Bounds from concavity in the site-dependent Hubbard model on the rectangular lattice at n = 1

Spin-½ electrons move on an infinite two-dimensional lattice with sites A and B in each cell. Each cell's bonds, with the far end's cell offset in brackets, are of two types:
  α (chains): A–B, B–A(1,1), with t = 1
  β (between chains): B–A(1,0), B–A(0,1), with t = 0.5
Each site has four bonds.

  H = −Σ_bonds t T_ij + Σ_sites (U/2) q_i²,

with T_ij = Σ_σ (c†_iσ c_jσ + h.c.) and q_i = n_i − 1. Here U = 2 on A; U = 0 on B. There is n = 1 electron per site, and e is the ground-state energy per site. Let x = 0.5 be the hopping on the β bonds. What do energy bounds at other values of x prove about w = ⟨∂H/∂x⟩ per site, in any ground state at x = 0.5?

Bounds on e and w are rounded outwards (lower ones down, upper ones up). Gaps come from the printed numbers.

Here w = −⟨T_ij on β bonds⟩, averaged over equivalent terms. The ground state at x = 0.5 is a trial state at any other x, so e(x) ≤ e(0.5) + (x − 0.5)w. A lower bound at a larger x therefore limits w from below, and one at a smaller x from above.

Lower bounds come from Anderson's argument. In a symmetry-averaged state equivalent terms have equal means, so one cell of H has the same mean as any cluster operator h with the same total coefficient for each type of term. That mean is at least the lowest level of h over all particle numbers. The coefficients are optimized on the sites A00 B00 A01 A11, and then on B00 A01 B01 A11 B11 A12 B12 A22, there with T_ij and S_i·S_j allowed on further pairs (S_i the spin at i), in 6 s a point. Sites are named by position, so B10 is site B of cell (1,0). Upper bounds are from mean-field states or strips in matrix-product states of bond dimension up to 64. The gap between the two is given relative to the energy that the upper bound gains over uncorrelated sites, filled at random so as to minimize just the on-site terms. These have energy 0.

At x = 0.5, with sites numbered from 1 as listed, the coefficients on four sites round to
  h = −2(T_12 + T_24)/2 − T_23 + 0.67(q_1² + q_4²)/2 + 0.33 q_3².
With 0, 1, 2, … electrons the lowest levels are about 1.00, −0.91, −2.76, −2.99, −3.201, −2.99, −2.76, −0.91, 1.00. The proved minimum gives e ≥ −3.2006/2 ≥ −1.601.

At x = 1, the coefficients on four sites round to
  h = −2(T_12 + T_24)/2 − 2 T_23 + q_3².
The levels are about 1.00, −1.86, −4.39, −4.498, −4.498, −4.498, −4.39, −1.86, 1.00. The proved minimum gives e ≥ −4.4979/2 ≥ −2.249.

The table's other lower bounds, including all those on 8 sites, come from separate certificates that are not shown. Unless stated otherwise, what follows uses the better lower bound in each row.
x | lower bound, 4 sites | lower bound, 8 sites | upper bound | gap
0 | −1.244 | −1.187 | – | –
0.125 | −1.268 | −1.187 | – | –
0.25 | −1.341 | −1.190 | −1.043 | 14%
0.375 | −1.459 | −1.219 | – | –
0.5 | −1.601 | −1.287 | −1.104 | 17%
0.75 | −1.897 | −1.521 | – | –
1 | −2.249 | −1.783 | −1.371 | 30%
1.5 | −3.088 | −2.762 | – | –
2 | −4.005 | −3.759 | – | –

The chords from x = 0.5 are:
  to 0: w ≤ (−1.104 + 1.187)/0.5 ≤ 0.166
  to 0.125: w ≤ (−1.104 + 1.187)/0.375 ≤ 0.222
  to 0.25: w ≤ (−1.104 + 1.190)/0.25 ≤ 0.344
  to 0.375: w ≤ (−1.104 + 1.219)/0.125 ≤ 0.920
  to 0.75: w ≥ (−1.521 + 1.104)/0.25 ≥ −1.668
  to 1: w ≥ (−1.783 + 1.104)/0.5 ≥ −1.358
  to 1.5: w ≥ (−2.762 + 1.104) ≥ −1.658
  to 2: w ≥ (−3.759 + 1.104)/1.5 ≥ −1.770
So −1.358 ≤ w ≤ 0.166, from x = 1 and 0. The trial state has −0.329 (uncertified). With four sites the range is −1.934 to 0.280. The short chord to 0.75 is not the best, and over so small a step the gap 0.183 amounts to 0.73 in w.

At x = 0.25 the best chords go to 0.75 and 0: w ≥ (−1.521 + 1.043)/0.5 ≥ −0.956 and w ≤ (−1.043 + 1.187)/0.25 ≤ 0.576, against −0.161 in the trial state.
At x = 1 the best chords go to 2 and 0.375: w ≥ (−3.759 + 1.371) ≥ −2.388 and w ≤ (−1.371 + 1.219)/0.625 ≤ −0.243, against −0.810 in the trial state.
These two ranges overlap, so they do not prove that w changes at all. Concavity also fills in the table: e(0.625) is at least the average of −1.287 and −1.521, so at least −1.404, and at most −1.104 + 0.125 × (0.166) ≤ −1.083.